The Ising ferromagnet in a field on the dual martini lattice, from its Lee–Yang zeros

The infinite dual martini lattice has sites A and B in each cell (r₁,r₂). The bonds are A–A(1,0), A–A(0,1), A–A(1,−1), A–B, A–B(−1,0), A–B(0,−1) and their translates, where a bare letter means cell 0. Relative to all spins up, each bond of unlike spins has weight u = e^(−2βJ) = 3/4, and each down spin z = e^(−2βh) = 1/2. Bound p = lim (ln Z)/N per site.

Bounds are rounded outwards (lower ones down, upper ones up), and the table's gaps come from the printed numbers.

By Lee and Yang all zeros lie at z = e^(iθ), so p is the mean of g(x) = ½ ln(1/4 + (1/2)x) over x = 2 − 2cos θ in [0, 4], and g's derivatives alternate in sign. The cluster expansion p = Σ bₖzᵏ gives cₖ = ⟨cos kθ⟩ = −k bₖ, and then ⟨x⟩ = 2 − 2c₁, ⟨x²⟩ = 6 − 8c₁ + 2c₂, and so on.

A cell has one site of coordination 3 and one site of coordination 9, six bonds, five triangles and nine four-rings. Expanding the density of down spins on Weitz's tree of self-avoiding walks gives, per cell of two sites:
2b₁ = u³ + u⁹, so c₁ ≈ −0.2485
2b₂ = −(1/2)u⁶ + 3u¹⁰ − 3u¹² + 3u¹⁶ − (7/2)u¹⁸, so c₂ ≈ 0.004742
2b₃ = (1/3)u⁹ + 3u¹¹ − 9u¹³ + 9u¹⁵ + 12u¹⁷ − 36u¹⁹ + 23u²¹ + 9u²³ − 30u²⁵ + (58/3)u²⁷, so c₃ ≈ −0.07279
2b₄ = (3/4)u¹² − 9u¹⁴ + 30u¹⁶ − 6u¹⁸ − (219/2)u²⁰ + 198u²² − (143/2)u²⁴ − 270u²⁶ + 426u²⁸ − 169u³⁰ − (357/2)u³² + 288u³⁴ − (519/4)u³⁶, so c₄ ≈ −0.02269
2b₅ = −(14/5)u¹⁵ + 36u¹⁷ − 69u¹⁹ − 89u²¹ + 588u²³ − 840u²⁵ − 427u²⁷ + 2721u²⁹ − 3105u³¹ − 282u³³ + 4683u³⁵ − 4902u³⁷ + 877u³⁹ + 2637u⁴¹ − 2796u⁴³ + (4856/5)u⁴⁵, so c₅ ≈ −0.04505
2b₆ = (113/6)u¹⁸ − 93u²⁰ + (225/2)u²² + 700u²⁴ − (5337/2)u²⁶ + 2139u²⁸ + (12685/2)u³⁰ − 18450u³² + 13587u³⁴ + 20677u³⁶ − 54258u³⁸ + 39342u⁴⁰ + (47693/2)u⁴² − 71949u⁴⁴ + (107151/2)u⁴⁶ + 2239u⁴⁸ − 34920u⁵⁰ + 27555u⁵² − (23390/3)u⁵⁴, so c₆ ≈ −0.02643

For k = 0, 1, …, the moments mₖ = ⟨xᵏ⟩ begin 1, 654563/262144, then about 7.99732, 27.6569, 99.2145, 363.687. The means of (4 − x)xᵏ begin 394013/262144, then about 1.99052, 4.33241, 11.4130, 33.1712. These means, and the rules and series below, use the unrounded cₖ.

A Gauss, Radau or Lobatto rule replaces the spectrum by a few weighted nodes with the same moments up to order K, fixing none, one or both ends of x's range as nodes. The others are the roots of a polynomial that is orthogonal under the weight which vanishes at those ends. The rule integrates a Hermite interpolant of g, whose remainder has one sign, so rules with a node at 0 give lower bounds and the others upper bounds.
K = 1: Lobatto gives 0.3758 g(0) + 0.6242 g(4) ≈ −0.2605 + 0.2531, so p ≥ −0.008.
   Gauss gives g(2.497), so p ≤ 0.203.
K = 2: Radau gives 0.2204 g(0) + 0.7796 g(3.203) ≈ −0.153 + 0.240, so p ≥ 0.087.
   Radau gives 0.5617 g(1.324) + 0.4383 g(4) ≈ −0.026 + 0.178, so p ≤ 0.152.
K = 3: Lobatto gives 0.1471 g(0) + 0.50154 g(2.177) + 0.35134 g(4) ≈ −0.102 + 0.073 + 0.142, so p ≥ 0.113.
   Gauss, from the roots of x² − 4.36188x + 2.89413, gives 0.3842 g(0.8163) + 0.6158 g(3.546) ≈ −0.080 + 0.217, so p ≤ 0.137.
K = 4: Radau, from the roots of x² − 5.205657x + 5.596582, gives 0.10642 g(0) + 0.36796 g(1.5174) + 0.52562 g(3.6882) ≈ −0.07376 + 0.00159 + 0.19425, so p ≥ 0.1220.
   Radau, from the roots of x² − 3.3457x + 1.5484, gives 0.286136 g(0.55480) + 0.427805 g(2.7909) + 0.286059 g(4) ≈ −0.0915 + 0.1065 + 0.1160, so p ≤ 0.1310.

Gaps are relative to the last row's midpoint, p ≈ 0.127.
K | p ≥ | p ≤ | gap/p
5 | 0.1252 | 0.1289 | 2.9%
6 | 0.1265 | 0.1281 | 1.3%
7 | 0.12705 | 0.12770 | 0.51%
These rules and 7 exact moments took 2 s. Up to K = 1 the lower rules don't beat the trivial p ≥ 0. The cluster expansion begins with about 0.1242 − 0.0005927 + 0.003033 + 0.0003545 ≈ 0.1270. Over a range of z, K = 7 gives:
z | p ≥ | p ≤
1/10 | 0.024849 | 0.024850
1/4 | 0.062381 | 0.062385
1/2 | 0.12705 | 0.12770
3/4 | 0.192 | 0.206
9/10 | 0.213 | 0.266

The magnetization is M = ⟨(3/4)/(1/4 + (1/2)x)⟩. That function's derivatives have the opposite signs, so the K = 7 rules swap sides and give 0.7246 ≤ M ≤ 0.7345. Using only |cₖ| ≤ 1 beyond order 7 would leave a gap of 0.0018 in p, 2.8 times the one in the row K = 7.